Classical spins with compass terms on the square bilayer, with J₁, J₁′ and K₁′

The infinite square bilayer consists of the integer points (x, y, z) with z = 0 or 1, with metric R² = x² + y² + z². Each site has a classical unit vector S in three dimensions, and each pair of class 1 has the energy J₁ S·S′ and each pair of class 1′ has the energy J₁′ S·S′ + K₁′(n·S)(n·S′). For the separation (x, y, z) from S to S′, n is the shortest integer vector along it.

class | R² | example | pairs per site
1 | 1 | (0,0,0) to (1,0,0), Δz = 0 | 2
1′ | 1 | (0,0,0) to (0,0,1), Δz = ±1 | 1/2

Bound the ground-state energy per site, E₀, for (J₁, J₁′, K₁′) = (−5, 3, 3), (1, −1, −1), (4, −3, −2) and (−4, 3, −1).

The Luttinger–Tisza method relaxes |S| = 1 on every site to ⟨|S|²⟩ = 1 on average. The energy is then a quadratic form in Fourier modes, so E₀ ≥ min λ(k), where λ is the lowest eigenvalue of Λ = ½ Σ M e^(ik·r), summed over the separations r from one sublattice to another, with M the matrix of a bond S·MS′. Here k·r = ux + vy, and the sublattices are those of (0,0,0) and (0,0,1). The nonzero upper entries are
Λ(1x,1x) = Λ(1y,1y) = Λ(1z,1z) = Λ(2x,2x) = Λ(2y,2y) = Λ(2z,2z) = J₁(cos u + cos v)
Λ(1x,2x) = Λ(1y,2y) = (1/2)J₁′
Λ(1z,2z) = (1/2)J₁′ + (1/2)K₁′

Symmetric points of the zone, with some exact eigenvalues, are:
k₁ = (0°, 0°): (4J₁ − J₁′ − K₁′)/2, (4J₁ − J₁′)/2 (×2), (4J₁ + J₁′)/2 (×2), (4J₁ + J₁′ + K₁′)/2
k₂ = (180°, 0°): (−J₁′ − K₁′)/2, −J₁′/2 (×2), J₁′/2 (×2), (J₁′ + K₁′)/2
k₃ = (180°, 180°): (−4J₁ − J₁′ − K₁′)/2, (−4J₁ − J₁′)/2 (×2), (J₁′ − 4J₁)/2 (×2), (J₁′ + K₁′ − 4J₁)/2

For (−5, 3, 3), the largest singular value of M is 5 in class 1 and 6 in class 1′, so term by term E₀ ≥ −2·5 − (1/2)·6 = −13.
In floating point, λ = −13, −3, 7 at the symmetric points. The least found is −13, at k₁.
Collinear spins with periods (1,0,0), (0,1,0), pointing along [0,0,−1] at (0,0,0); [0,0,1] at (0,0,1), have energies per site, coupling by coupling, of (−10, −3/2, −3/2) and E = −13. So E₀ = −13.

For (1, −1, −1), the largest singular value of M is 1 in class 1 and 2 in class 1′, so term by term E₀ ≥ −2·1 − (1/2)·2 = −3.
Here λ = 1, −1, −3 at the symmetric points. The least found is −3, at k₃.
Collinear spins with periods (1,1,0), (1,−1,0), pointing along [0,0,1] at (0,0,0), (0,0,1); [0,0,−1] at (1,0,0), (1,0,1), have energies (−2, −1/2, −1/2) and E = −3. So E₀ = −3.

For (4, −3, −2), the largest singular value of M is 4 in class 1 and 5 in class 1′, so term by term E₀ ≥ −2·4 − (1/2)·5 = −21/2.
Here λ = 11/2, −5/2, −21/2 at the symmetric points. The least found is −21/2, at k₃.
Collinear spins with periods (1,1,0), (1,−1,0), pointing along [0,0,1] at (0,0,0), (0,0,1); [0,0,−1] at (1,0,0), (1,0,1), have energies (−8, −3/2, −1) and E = −21/2. So E₀ = −21/2.

For (−4, 3, −1), the largest singular value of M is 4 in class 1 and 3 in class 1′, so term by term E₀ ≥ −2·4 − (1/2)·3 = −19/2.
Here λ = −19/2, −3/2, 13/2 at the symmetric points. The least found is −19/2, at k₁.
Collinear spins with periods (1,0,0), (0,1,0), pointing along [0,−1,0] at (0,0,0); [0,1,0] at (0,0,1), have energies (−8, −3/2, 0) and E = −19/2. So E₀ = −19/2.